Lowest level of a quantum-well structure with 250 meV barriers

In this cross-section the outer rectangles reach to infinity. The inner columns are 4, 4 and 4 nm wide, and the inner rows, from the top, 4, 8 and 8 nm high.

  1    2    3    4    5
  6   [7]   8   [9] [10]
[11] [12] [13] [14]  15
 16  [17] [18]  19   20
 21   22  [23]  24   25

Brackets mark the well material, with V = 0 and effective mass m = 0.067. Elsewhere V = 250 meV and m = 0.092. Bound the lowest level E of −∇·c∇ + V in the plane, where c = (38.1/m) meV·nm², and its binding energy below the continuum of the quantum wells. Where is the coarse lower bound's slack?

Bounds, including those on the binding energy, are rounded outwards (lower ones down, upper ones up). Gaps and binding energies come from the printed bounds.

In meV and nm, c = 568.7 in the well and 414.1 outside. Motion along any one column or row costs at least that line's one-dimensional lowest level ε.

line | well widths | ε ≥
column 1, 6, 11, 16, 21 | 8 nm | 41.9
column 2, 7, 12, 17, 22 | 20 nm | 10.1
column 3, 8, 13, 18, 23 | unbounded | 0
column 4, 9, 14, 19, 24 | 12 nm | 23.2
column 5, 10, 15, 20, 25 | 4 nm | 96.2
row 1, 2, 3, 4, 5 | no well | 250
row 6, 7, 8, 9, 10 | 4 nm and unbounded | 0
row 11, 12, 13, 14, 15 | unbounded | 0
row 16, 17, 18, 19, 20 | 8 nm | 41.9
row 21, 22, 23, 24, 25 | 4 nm | 96.2

The outermost lines put the continuum's edge between 41.949 and 41.950. With ε as the potential along the other axis, and the smaller c throughout, the adiabatic bound is E ≥ 20.5 by columns and 14.7 by rows. Hard walls around an 8 nm strip give E ≤ 568.7×π²/64 ≤ 87.8, too high to show binding.

Hersch's method gives each shared border its own number p, and adds p∫ψ² over that border to the energy on one side and −p∫ψ² on the other, which changes nothing in total. Each rectangle then separates into intervals with these Robin coefficients at their ends (c∂ψ/∂n + pψ = 0), and E is at least the lowest rectangle's level. The table gives each interval's two coefficients and its ground state, with rounded constants and coordinates measured within the rectangle, and adds up the exact levels, each rounded down.

rectangle | x ends: ground state | y ends: ground state | level ≥
1 | (open, −206): exp(0.497x) | (−216, open): exp(−0.522y) | 250 − 102.5 − 112.7 = 34.8
2 | (206, 198): cos(0.426x − 0.86) | (−346, open): exp(−0.835y) | 250 + 75.2 − 289.1 = 36.1
3 | (−198, −152): cosh(0.545(4−x) − 0.82) | (−196, open): exp(−0.473y) | 250 − 123.1 − 92.8 = 34.1
4 | (152, 54): cos(0.314x − 0.86) | (−326, open): exp(−0.787y) | 250 + 40.8 − 256.7 = 34.1
5 | (−54, open): exp(−0.130x) | (−294, open): exp(−0.710y) | 250 − 7.1 − 208.8 = 34.1
6 | (open, −108): exp(0.261x) | (−278, 216): cosh(0.672(4−y) + 1.0) | 250 − 28.2 − 187.1 = 34.7
7 | (108, 162): cos(0.318x − 0.54) | (−140, 346): sinh(0.201(4−y) + 0.34) | 57.3 − 23.1 = 34.2
8 | (−162, −116): cosh(0.470(4−x) − 0.69) | (−226, 196): cosh(0.547(4−y) + 1.3) | 250 − 91.6 − 123.8 = 34.6
9 | (116, 124): cos(0.304x − 0.59) | (−130, 326): sinh(0.176(4−y) + 0.32) | 52.4 − 17.7 = 34.7
10 | (−124, open): exp(−0.218x) | (60, 294): sin(0.329(4−y) + 0.57) | −27.1 + 61.4 = 34.3
11 | (open, −50): exp(0.0879x) | (232, 278): sin(0.260(8−y) + 0.49) | −4.4 + 38.5 = 34.1
12 | (50, 18): cos(0.168x − 0.48) | (54, 140): cos(0.179y − 0.49) | 15.9 + 18.1 = 34.0
13 | (−18, 80): cos(0.141x + 0.22) | (62, 226): sin(0.200(8−y) + 0.47) | 11.2 + 22.8 = 34.0
14 | (−80, 294): sin(0.119(4−x) + 0.23) | (150, 130): cos(0.214y − 0.89) | 8.0 + 25.9 = 33.9
15 | (−294, open): exp(−0.710x) | (166, −60): sinh(0.126y + 0.33) | 250 − 208.8 − 6.6 = 34.6
16 | (open, −188): exp(0.454x) | (54, −232): cosh(0.560y + 0.24) | 250 − 85.4 − 130.1 = 34.5
17 | (188, 4): cos(0.242x − 0.94) | (270, −54): sin(0.0344y + 0.072) | 33.3 + 0.6 = 33.9
18 | (−4, 258): sin(0.257(4−x) + 0.52) | (162, −62): sinh(0.0789y + 0.28) | 37.5 − 3.6 = 33.9
19 | (−258, 248): cosh(0.623(4−x) + 2.0) | (30, −150): cosh(0.364y + 0.20) | 250 − 160.9 − 54.8 = 34.3
20 | (−248, open): exp(−0.599x) | (38, −166): cosh(0.402y + 0.23) | 250 − 148.6 − 66.9 = 34.5
21 | (open, −294): exp(0.710x) | (open, −54): exp(0.130y) | 250 − 208.8 − 7.1 = 34.1
22 | (294, −136): sinh(0.307x + 0.46) | (open, −270): exp(0.652y) | 250 − 39.0 − 176.1 = 34.9
23 | (136, 296): cos(0.377x − 0.57) | (open, −162): exp(0.285y) | 80.9 − 46.2 = 34.7
24 | (−296, 296): exp(−0.715x) | (open, −30): exp(0.0724y) | 250 − 211.6 − 2.2 = 36.2
25 | (−296, open): exp(−0.715x) | (open, −38): exp(0.0918y) | 250 − 211.6 − 3.5 = 34.9

Hence E ≥ 33.9, set by rectangles 14, 17 and 18. Subdividing tightens this. Each row below uses the optimal p on its grid for the lower bound, and Rayleigh–Ritz with piecewise biquadratic functions for the upper one. Those end in exponential tails.

parts per inner side | per open side | numbers p | lower | upper | gap/binding | time
1 | 1 | 40 | 34.14 | 38.22 | 66% | 10 ms
2 | 2 | 180 | 35.26 | 36.02 | 12% | 30 ms
4 | 4 | 760 | 35.61 | 35.79 | 2.9% | 0.1 s
8 | 8 | 3120 | 35.728 | 35.775 | 0.76% | 0.5 s
16 | 17 | 13284 | 35.761 | 35.773 | 0.19% | 3.6 s

It binds by 6.176 to 6.189 meV (the table divides by the first), where the adiabatic bound allows 21.5 and the certificate 8.1.

With undivided rectangles, the best p makes all 25 levels equal, and their Lagrange multipliers act as probabilities. On the best trial state the 25 inequalities have a total slack of 35.773 − 34.14 ≈ 1.6. The shares, uncertified, are:

rectangle | multiplier | trial probability | slack
11 | 26.8% | 25.5% | 9.6%
12 | 23.1% | 25.0% | 7.7%
13 | 18.9% | 20.2% | 5.4%
17 | 9.3% | 8.3% | 7.0%
18 | 8.4% | 7.9% | 2.9%
14 | 6.4% | 6.3% | 6.7%
7 | 1.9% | 1.8% | 3.4%
16 | 1.2% | 1.4% | 32.6%
6 | 0.8% | 0.8% | 6.8%
8 | 0.6% | 0.7% | 3.0%
19 | 0.6% | 0.7% | 7.1%
9 | 0.8% | 0.6% | 2.9%
15 | 0.3% | 0.3% | 2.2%
10 | 0.3% | 0.1% | 0.8%
22 | 0.1% | 0.1% | 0.8%
the other ten together | 0.5% | 0.3% | 1.1%